At which order in the interaction does each density-matrix bound fail? Vinylallene (C₅H₆) with C2–C3 at 1.7 Å, (6e, 6o)

The model geometry is Cs, with these bond lengths in Å: C1–C2 1.33; C2–C3 1.45; C3–C4 1.31; C4–C5 1.29; C1–H1 1.08; C1–H2 1.08; C2–H3 1.08; C3–H4 1.08; C5–H5, C5–H6 1.08. Angles: C3–C4–C5 180°, C4–C3–C2 123°, C1–C2–C3 123°, H4–C3–C2 117°, H3–C2–C3 116°, H1–C1–C2 122°, H2–C1–C2 122°, H5–C5–C4 122°. Dihedrals: H5–C5–C3–C2 −90°, C4–C3–C2–C1 180°, H4–C3–C2–C1 0°, H3–C2–C3–C4 0°, H1–C1–C2–C3 0°, H2–C1–C2–C3 180°. From there C2–C3 is set to 1.7 Å, the pieces moving rigidly. H is the Coulomb Hamiltonian of 6 electrons in the 6 active orbitals of a ¹A′ CASSCF/6-31G solution, with 15 inner orbitals (13 a′, 2 a″) kept full. The orbitals listed are the canonical Hartree–Fock orbitals of this H. This finite model is defined by its integrals in double precision, and its lower bounds say nothing about the continuum.

Orbitals (Cs labels; main atomic weights):
1 (a′): σ(C1–C2); C1 2p 34%, C2 2p 25%, C2 2s 24%
2 (a′): σ(C2–C3); C2 2p 44%, C3 2p 34%
3 (a″): π(C1–C2); C1 2p 51%, C2 2p 48%
4 (a″): π*(C1–C2); C2 2p 50%, C1 2p 48%
5 (a′): σ*(C2–C3); C2 2p 31%, C3 2p 30%, C2 2s 19%
6 (a′): σ*(C1–C2); C2 2p 31%, C1 2p 26%, C1 2s 24%

The determinant Φ with occupations |222000⟩ lies at −192.6533 hartree. E is H's lowest singlet eigenvalue, in millihartree (mEh) from there, and −E will be called the correlation energy. Now let F be Φ's Fock operator and H(λ) = F + λ(H − F), with integrals again in double precision. E(λ) is its lowest singlet eigenvalue minus ⟨Φ|H(λ)|Φ⟩. How do the lower bounds on E(λ)/λ² depend on λ?

Energy bounds are rounded outwards (lower ones down, upper ones up). The gaps and percentages that follow come from the printed numbers.

⟨H⟩ is linear in the one- and two-electron density matrices (the moments), so its minimum under conditions that every state obeys is a lower bound, here certified in interval arithmetic. The minimizing moments are called the optimum. With annihilators a, occupations n = a†a and their total N, ⟨B†B⟩ ≥ 0 for any linear combination B of monomials aa (D), a†a† (Q) or a†a (G). For aaa (T1) or a†aa (T2), the three-electron terms cancel in ⟨B†B + BB†⟩ ≥ 0. The moments are spin-invariant, and obey the sum rules ⟨X(N − 6)⟩ = ⟨XS_z⟩ = 0 for X = 1 or a†a.

The orbital energies are −809, −569, −376, 269, 478, 938 mEh. As λ → 0, E/λ² tends to the MP2 energy. In it, moving electrons i,j → a,b gives −c(x² + y² − xy)/Δ, with the repulsion integrals x = (i,a|j,b) and y = (i,b|j,a), the rise Δ in orbital energies, and c = 1, 2 or 4 orderings of the indices. The largest terms are:
3,3 → 4,4: (3,4|3,4) = 146, so −146²/1290 = −16.5
1,3 → 4,6: (1,4|3,6) = 22 and (1,6|3,4) = 100, so −4×(22² + 100² − 22×100)/2392 = −13.9
2,2 → 5,5: (2,5|2,5) = 140, so −140²/2094 = −9.4
2,3 → 4,6: (2,4|3,6) = 5 and (2,6|3,4) = 56, so −4×(5² + 56² − 5×56)/2152 = −5.4
1,1 → 6,6: (1,6|1,6) = 119, so −119²/3494 = −4.1
1,3 → 4,5: (1,4|3,5) = 14 and (1,5|3,4) = 36, so −4×(14² + 36² − 14×36)/1932 = −2.0
1,2 → 5,5: (1,5|2,5) = −49, so −2×49²/2334 = −2.1
From unrounded integrals, all terms add up to −61.91 (uncertified).

Bounds on E/λ², from above by the numerically exact full-CI state Ψ, with each gap as a share of that correlation energy. Pauli caps each spin orbital at one electron, and – was not solved.
λ | weight of Φ | upper | D+Pauli | DQ | DG | DQG | DQG+T1 | DQG+T1+T2
1/32 | 0.99997 | −62.3281 | −22685 (36296%) | −228.5 (267%) | −66.41 (6.5%) | −64.41 (3.3%) | −62.5098 (0.29%) | –
1/16 | 0.99987 | −62.7547 | −11562 (18324%) | −229.9 (266%) | −66.90 (6.6%) | −64.88 (3.4%) | −62.9376 (0.29%) | –
1/8 | 0.9995 | −63.6342 | −6007 (9340%) | −232.9 (266%) | −67.90 (6.7%) | −65.85 (3.5%) | −63.8237 (0.30%) | −63.6348 (0.00094%)
1/4 | 0.9977 | −65.5086 | −3241 (4847%) | −239.5 (266%) | −70.07 (7.0%) | −67.95 (3.7%) | −65.731 (0.34%) | −65.5121 (0.0053%)
1/2 | 0.9894 | −69.8218 | −1876 (2587%) | −255.6 (266%) | −75.16 (7.6%) | −72.91 (4.4%) | −70.200 (0.54%) | −69.8450 (0.033%)
1 | 0.938 | −82.0833 | −1261 (1436%) | −302 (268%) | −89.95 (9.6%) | −87.54 (6.6%) | −83.281 (1.5%) | −82.2604 (0.22%)
2 | 0.284 | −153.315 | −900 (487%) | −635 (314%) | −162.79 (6.2%) | −160.03 (4.4%) | −155.248 (1.3%) | −153.646 (0.22%)
−1/2 | 0.9935 | −56.1452 | −2182 (3786%) | −209.4 (273%) | −59.62 (6.2%) | −58.001 (3.3%) | −56.479 (0.59%) | −56.1502 (0.0089%)
−1 | 0.978 | −51.6352 | −1278 (2375%) | −197.5 (282%) | −54.96 (6.4%) | −53.592 (3.8%) | −52.297 (1.3%) | −51.6591 (0.046%)
seconds at λ = 1 | – | – | 0.03 | 0.03 | 0.07 | 0.07 | 0.1 | 0.8

If a gap in E goes as λᵖ, then doubling λ multiplies the gap in E/λ² by 2ᵖ⁻².
conditions | λ | p
D+Pauli | 1/32 to 1/16 | 2 + log₂(11499.2453/22622.6719) = 1.0
DQ | 1/32 to 1/16 | 2 + log₂(167.1453/166.1719) = 2.0
DG | 1/32 to 1/16 | 2 + log₂(4.1453/4.0819) = 2.0
DQG | 1/32 to 1/16 | 2 + log₂(2.1253/2.0819) = 2.0
DQG+T1 | 1/32 to 1/16 | 2 + log₂(0.1829/0.1817) = 2.0
DQG+T1+T2 | 1/4 to 1/2 | 2 + log₂(0.0232/0.0035) = 4.7
To judge by these couplings: D+Pauli fails already at first order; DQ, DG, DQG and DQG+T1 get the second-order (MP2) term wrong; DQG+T1+T2 has an error that falls much faster than λ².

An eigenvalue is the least value of a condition's mean square over B with coefficients of norm 1. These are uncertified, like the moments below (– if above −10⁻⁵).
λ | 1/8 | 1/4 | 1/2 | 1 | 2 | −1/2 | −1
G at the DQ optimum | −0.012 | −0.049 | −0.20 | −0.76 | −2.0 | −0.12 | −0.33
T1 at the DQG optimum | −0.00004 | −0.00018 | −0.00079 | −0.0051 | −0.044 | −0.00057 | −0.0016
T2 at the DQG optimum | −0.00006 | −0.00028 | −0.0012 | −0.0075 | −0.064 | −0.0010 | −0.0027

At λ = 1/4, the DQ optimum violates G, for example on orbital 5 [σ*(C2–C3)]. For B = a†₅↑a₅↓, B†B = (1−n₅↑)n₅↓ = n₅↓ − n₅↑n₅↓ has the mean 0.0001 in Ψ, but −0.0015 in that optimum.

At λ = 1/4, the DQG optimum violates T1, for example on orbitals 1 [σ(C1–C2)], 2 [σ(C2–C3)], 5 [σ*(C2–C3)] and 6 [σ*(C1–C2)]. Take B₁ = a₆↑a₅↓a₁↑ and B₂ = a₆↑a₅↓a₂↑ (braces are anticommutators).
rounded mean of | Ψ | DQG
{B₁†, B₁} = n₁↑n₅↓n₆↑ + (1−n₁↑)(1−n₅↓)(1−n₆↑) = 1 − n₁↑ − n₅↓ − n₆↑ + n₁↑n₅↓ + n₁↑n₆↑ + n₅↓n₆↑ | 0.00007 | 0.00002
{B₂†, B₂} = n₂↑n₅↓n₆↑ + (1−n₂↑)(1−n₅↓)(1−n₆↑) | 0.00007 | 0.00002
{B₁†, B₂} = [n₅↓n₆↑ − (1−n₅↓)(1−n₆↑)]a†₁↑a₂↑ = −(1 − n₅↓ − n₆↑)a†₁↑a₂↑ | −0.00005 | −0.00009
In the last column the cross term's size exceeds the Cauchy–Schwarz limit √(0.00002×0.00002) = 0.00002. For B = B₁ + B₂, ⟨B†B + BB†⟩ = 0.00002 + 0.00002 − 2×0.00009 = −0.00014, against 0.00004 in Ψ.

At λ = 1/4, the DQG optimum violates T2, for example on orbitals 1 [σ(C1–C2)], 2 [σ(C2–C3)] and 6 [σ*(C1–C2)]. Take B₁ = a†₂↓a₆↑a₁↑ and B₂ = a†₂↓a₆↑a₂↑.
rounded mean of | Ψ | DQG
{B₁†, B₁} = n₁↑(1−n₂↓)n₆↑ + (1−n₁↑)n₂↓(1−n₆↑) = n₂↓ − n₁↑n₂↓ + n₁↑n₆↑ − n₂↓n₆↑ | 0.00010 | 0.00010
{B₂†, B₂} = n₂↑(1−n₂↓)n₆↑ + (1−n₂↑)n₂↓(1−n₆↑) | 0.00010 | 0.00002
{B₁†, B₂} = [(1−n₂↓)n₆↑ − n₂↓(1−n₆↑)]a†₁↑a₂↑ = −(n₂↓ − n₆↑)a†₁↑a₂↑ | −0.00009 | −0.00014
In the last column the cross term's size exceeds the Cauchy–Schwarz limit √(0.00010×0.00002) = 0.00004. For B = B₁ + B₂, ⟨B†B + BB†⟩ = 0.00010 + 0.00002 − 2×0.00014 = −0.00016, against 0.00002 in Ψ.

At λ = 2, the DQ optimum violates G, for example on orbitals 3 [π(C1–C2)] and 4 [π*(C1–C2)]. For B = a†₃↑a₄↑, B†B = (1−n₃↑)n₄↑ = n₄↑ − n₃↑n₄↑ has the mean 0.414 in Ψ, but −0.500 in that optimum.

At λ = −1, the DG optimum violates Q, for example on orbitals 2 [σ(C2–C3)], 3 [π(C1–C2)] and 4 [π*(C1–C2)]. Take B₁ = a†₄↑a†₄↓, B₂ = a†₃↑a†₃↓ and B₃ = a†₂↑a†₂↓.
rounded mean of | Ψ | DG
B₁†B₁ = (1−n₄↑)(1−n₄↓) = 1 − n₄↑ − n₄↓ + n₄↑n₄↓ | 0.9840 | 0.9840
B₂†B₂ = (1−n₃↑)(1−n₃↓) = 1 − n₃↑ − n₃↓ + n₃↑n₃↓ | 0.0073 | 0.0077
B₃†B₃ = (1−n₂↑)(1−n₂↓) = 1 − n₂↑ − n₂↓ + n₂↑n₂↓ | 0.0029 | 0.0030
B₁†B₂ = a₄↓a₄↑a†₃↑a†₃↓ = a†₃↑a†₃↓a₄↓a₄↑ | 0.0836 | 0.0884
B₁†B₃ = a₄↓a₄↑a†₂↑a†₂↓ = a†₂↑a†₂↓a₄↓a₄↑ | 0.0080 | 0.0169
B₂†B₃ = a₃↓a₃↑a†₂↑a†₂↓ = a†₂↑a†₂↓a₃↓a₃↑ | 0.0011 | −0.0013
For B = B₁ − 8B₂ − 5B₃, the last column gives ⟨B†B⟩ = 0.9840 + 64×0.0077 + 25×0.0030 − 16×0.0884 − 10×0.0169 − 80×0.0013 = −0.1356, against 0.1941 in Ψ.

The DQ gap is 28 times the DG gap with repulsion (λ = 1), and 44 times it with attraction (λ = −1).